Extinction rate of a population with double branching, pair annihilation and erosion

Each site of an infinite chain is empty (0) or holds a particle (1). Strings of adjacent sites change as follows:
1 → 0 at rate 1
010 → 111 at rate 2
11 → 00 at rate 0.5
10 → 00 and 01 → 00 at rate 1 each
Bound the gap α above the empty state: the supremum of the rates at which the mean particle number decays exponentially from every finite start.

Bounds are rounded outwards (lower ones down, upper ones up). The percentage width comes from the printed bounds.

Let [w] count the occurrences of a pattern w, with * for any site, and let a prime denote the expected rate of change. Empty sites can be eliminated, as in [10] = [1] − [11]. Then
[1]′ = [1] − 7[11] + 4[111]
[11]′ = 4[1] − 12.5[11] + 4[1*1] + [111] − 2[1*11] − 2[11*1] + 4[1111]
[111]′ = 2[1] − 4[11] + 4[1*1] − 8[111] + [1111] − 4[11*11] + 4[11111]

Lower bounds. These equations need not close. It is enough to find a combination F, at least a multiple of the particle number, with F′ ≤ −γF in every finite configuration; then α ≥ γ.
- F = [1] has F′ = [1] − 7[11] + 4[111]. On the configurations 1, 11, 101, 111, 1001, 1011, 1101, 1111, −F′/F is −1.00, 2.50, −1.00, 2.33, −1.00, 1.33, 1.33, 2.25. In general −F′ + F = 3[11] + 4[011] ≥ 0, which does not show decay.
- F = 20[1] − 9[11] = 11[1] + 9[01] has F′ = −16[1] − 27.5[11] − 36[1*1] + 71[111] + 18[1*11] + 18[11*1] − 36[1111]. On the configurations 1, 11, 101, 111, 1001, 1011, 1101, 1111, −F′/F is 0.80, 1.92, 1.70, 1.62, 0.80, 1.83, 1.83, 1.44. In general −F′ − 0.77F = 0.03[1] + 0.57[01] + 17[011] + 18[101] + 18[0011] + 18[0101] ≥ 0, so α ≥ 0.77.
- F = 15[1] − 11[11] + 4[111] = 8[1] + 3[01] + 4[010] has F′ = −21[1] + 16.5[11] − 28[1*1] + 17[111] + 22[1*11] + 22[11*1] − 40[1111] − 16[11*11] + 16[11111]. On the configurations 1, 11, 101, 111, 1001, 1011, 1101, 1111, −F′/F is 1.40, 1.34, 2.33, 1.52, 1.40, 1.54, 1.54, 1.50. In general −F′ − 1.34F = 0.02[1] + 0.88[010] + 0.76[111] + 6[0101] + 4[0111] + 6[1010] + 16[01010] ≥ 0, so α ≥ 1.34.

Upper bounds. Ending the process once its particles span more than 3 sites only speeds the decay. The shapes 1, 11, 101, 111 then have the generator G = [[−5,0,0,2], [4,−4.5,0,0], [6,0,−10,0], [1,4,1,−6]]. The vector f = (32, 45, 23, 54) has −Gf = (52, 74.5, 38, 89) ≤ 1.66f, so α ≤ 1.66. Widths 2, 4, 6, 9, 12 with f optimized give 4.50, 1.497, 1.4649, 1.46140, 1.46131 (the last in 4 s).

An F with F′ ≥ −γF likewise gives α ≤ γ. Linear programs over the patterns up to each length, verified in integers, give:
length | α ≥ | α ≤ | seconds
1 | fails (≈ −1.0) | 2.50 | 0.2
2 | 0.787 | 2.04 | 0.2
3 | 1.377 | 1.67 | 0.2
4 | 1.450 | 1.534 | 0.2
5 | 1.46041 | 1.481 | 0.3
6 | 1.46118 | 1.4668 | 0.8
8 | 1.46129 | 1.46175 | 18

So 1.46129 ≤ α ≤ 1.46131, a width of 0.0014% of the upper bound. Of the lengths tried, 2 is the first to prove exponential extinction.